Bounds on the magnetization curve of the mixed-spin (1/2, 1) Heisenberg antiferromagnet on the diamond-decorated diamond lattice, J = (1/2, 1)

Spins 1/2 (A sites) and 1 (B sites) sit on the infinite diamond lattice with every bond replaced by a bonded pair of sites, each joined to both its ends. Its 3D cell has ten sites (A1, A2, B1 to B8), and B1(0,−1,0) is B1 shifted by (0,−1,0) cells. Each cell's 20 bonds form two symmetry classes:
class 1, J₁ = 1/2: A1–B1, A1–B2, A1–B3, A1–B4, A1–B5, A1–B6, A1–B7, A1–B8, A2–B1(0,−1,0), A2–B2, A2–B3(−1,0,0), A2–B4, A2–B5(0,−1,0), A2–B6(−1,0,0), A2–B7(0,0,1), A2–B8(0,0,1) (making a connected net)
class 2, J₂ = 1: B1–B5, B2–B4, B3–B6, B7–B8 (making dimers)
H = Σ J Sᵢ·Sⱼ − h Σ Sᶻᵢ counts each bond once, with ħ = 1. Bound the ground-state energy per site e at every h ≥ 0, and the field h* at which all spins become polarized.

Decimal bounds and ranges are rounded outwards (lower ends down, upper ends up), the cone's coefficient of sin²θ up and its highest h down. Gaps come from the rounded bounds.

Let c₁, c₂ be the mean of ⟨S·S⟩ over each class, and m that of ⟨Sᶻ⟩, which by site letter is m = (1/5)m(A) + (4/5)m(B). Then e = (4/5)c₁ + (2/5)c₂ − hm. A piece with total spin T has Tᶻ ≤ T, so any rising line under its levels, plotted against T, is an operator inequality in Tᶻ. Averaged over the piece's symmetry copies, it holds for these means in any state. S₁, S₂, … are a piece's spins as listed, and a sum of spins shares its letter with its quantum number.

The bond A1–B1 has levels −1, 1/2 at T = 1/2, 3/2, so c₁ ≥ max[−1, (3/2)m(A) + (3/2)m(B) − 7/4].
The bond B1–B5 has levels −2, −1, 1 at T = 0, 1, 2, so c₂ ≥ max[−2, 2m(B) − 2, 4m(B) − 3].
(a) On the triangle {A1, B1, B5}, T = S₁+S₂+S₃ gives S₁·S₂ + S₁·S₃ + S₂·S₃ = (1/2)T(T+1) − 19/8. Its lowest level for each T is −2, −1/2, 2 at T = 1/2, 3/2, 5/2, and Tᶻ averages to m(A) + 2m(B). So
  2c₁ + c₂ ≥ max[−2, (3/2)m(A) + 3m(B) − 11/4, (5/2)m(A) + 5m(B) − 17/4].
(b) On the eight-arm star {A1, B1, B2, B3, B4, B5, B6, B7, B8}, K = S₂+…+S₉ and T = S₁+K give S₁·K = (1/2)T(T+1) − (1/2)K(K+1) − 3/8. Its lowest level for each T is −1, −3/2, −2, −5/2, −3, −7/2, −4, −9/2, 4 at T = 1/2, 3/2, 5/2, 7/2, 9/2, 11/2, 13/2, 15/2, 17/2, and Tᶻ averages to m(A) + 8m(B). So
  8c₁ ≥ max[−9/2, (17/2)m(A) + 68m(B) − 273/4].

Minimizing e under these, with c₁ ≤ 1/2, c₂ ≤ 1, |m(A)| ≤ 1/2 and |m(B)| ≤ 1, gives a broken line:
h | optimal c₁, c₂ | optimal m(A), m(B) | e ≥
0 to 3/2 | −1/2, −1 | −1/2, 1/2 | −4/5 − (3/10)h
3/2 to 12/7 | −9/16, −1/2 | −1/2, 5/8 | −13/20 − (2/5)h
12/7 to 20/9 | −9/16, 5/8 | −5/16, 29/32 | −1/5 − (53/80)h
20/9 to 67/14 | −9/16, 35/38 | −13/38, 149/152 | −31/380 − (68/95)h
above 67/14 | 1/2, 1 | 1/2, 1 | 4/5 − (9/10)h
As e is concave in h, and its slope is at least −9/10, only the corners need proof, each by a positive combination of the inequalities:
  h = 0: e = (2/5)(2c₁ + c₂) ≥ −4/5
  h = 3/2: e = (3/10)m(A) + (1/5)(4c₁ + 2c₂ − 3m(A) − 6m(B)) ≥ −3/20 − 11/10 = −5/4
  h = 12/7: e = (6/35)(c₂ − 4m(B)) + (4/35)(4c₁ + 2c₂ − 3m(A) − 6m(B)) + (12/35)c₁ ≥ −18/35 − 22/35 − 27/140 = −187/140
  h = 20/9: e = (2/9)(c₂ − 4m(B)) + (4/45)(4c₁ + 2c₂ − 5m(A) − 10m(B)) + (4/9)c₁ ≥ −2/3 − 34/45 − 1/4 = −301/180
  h = 67/14: e = (4/35)(c₂ − 4m(B)) + (1/7)(4c₁ + 2c₂ − 5m(A) − 10m(B)) + (1/70)(16c₁ − 17m(A) − 136m(B)) ≥ −12/35 − 17/14 − 39/20 = −491/140

Trial states give upper bounds. In the cone state the spins have azimuth 0° at A1, 0° at A2, 255° at B1, 255° at B2, 255° at B3, 105° at B4, 105° at B5, 105° at B6, 255° at B7, 105° at B8 in every cell, and one polar angle θ. So e ≤ −0.4499 sin²θ + (4/5) cos²θ − (9/10)h cos θ, which is least at cos θ ≈ 0.3600 h, up to 1.
State 1 has each class-2 bond at its lowest level with T = Tᶻ = 0, and the other spins up: c₁ = 0, c₂ = −2 and m = 1/10, so e ≤ −4/5 − (1/10)h.
State 2 has A1 and A2 down and the rest up: c₁ = −1/2, c₂ = 1 and m = 7/10, so e ≤ −(7/10)h.
State 3 has all spins up: c₁ = 1/2, c₂ = 1 and m = 9/10, so e ≤ 4/5 − (9/10)h.

The pieces are added one at a time below. Gaps are relative to 0.800, the size of the trial energy at h = 0. The last column is what the inequalities allow once e is at most the trial energy, before that is rounded.
h | e ≥ from bonds | with (a) | with (b) | e ≤ | gap | m over its saturated value
0 | −1.600 | −0.800 | −0.800 | −0.800 (state 1) | 0% | ≤ 0.34
1 | −1.700 | −1.100 | −1.100 | −0.900 (state 1) | 25% | 0.11 to 0.68
2 | −2.000 | −1.600 | −1.525 | −1.400 (state 2) | 16% | 0.33 to 0.85
3 | −2.500 | −2.300 | −2.229 | −2.100 (state 2) | 16% | 0.66 to 0.88
4 | −3.200 | −3.000 | −2.945 | −2.800 (state 3) | 18% | 0.71 to 1.00

Above h = 67/14 the lower bound equals the polarized state's energy, so h* ≤ 67/14. The cone is lower than that state up to h = 2.777. Small tilts εu, with u = 8, 8, −1, −1, −1, −1, −1, −1, −1, −1 on A1, A2, B1, B2, B3, B4, B5, B6, B7, B8, do better. As Σ(uᵢ − uⱼ)² is 1296 and 0 by class, they change a cell's energy by ε²/2 times hΣSᵢuᵢ² − ΣJSᵢSⱼ(uᵢ − uⱼ)² = 72h − 324, which is negative for h < 9/2. So 4.500 ≤ h* ≤ 4.786.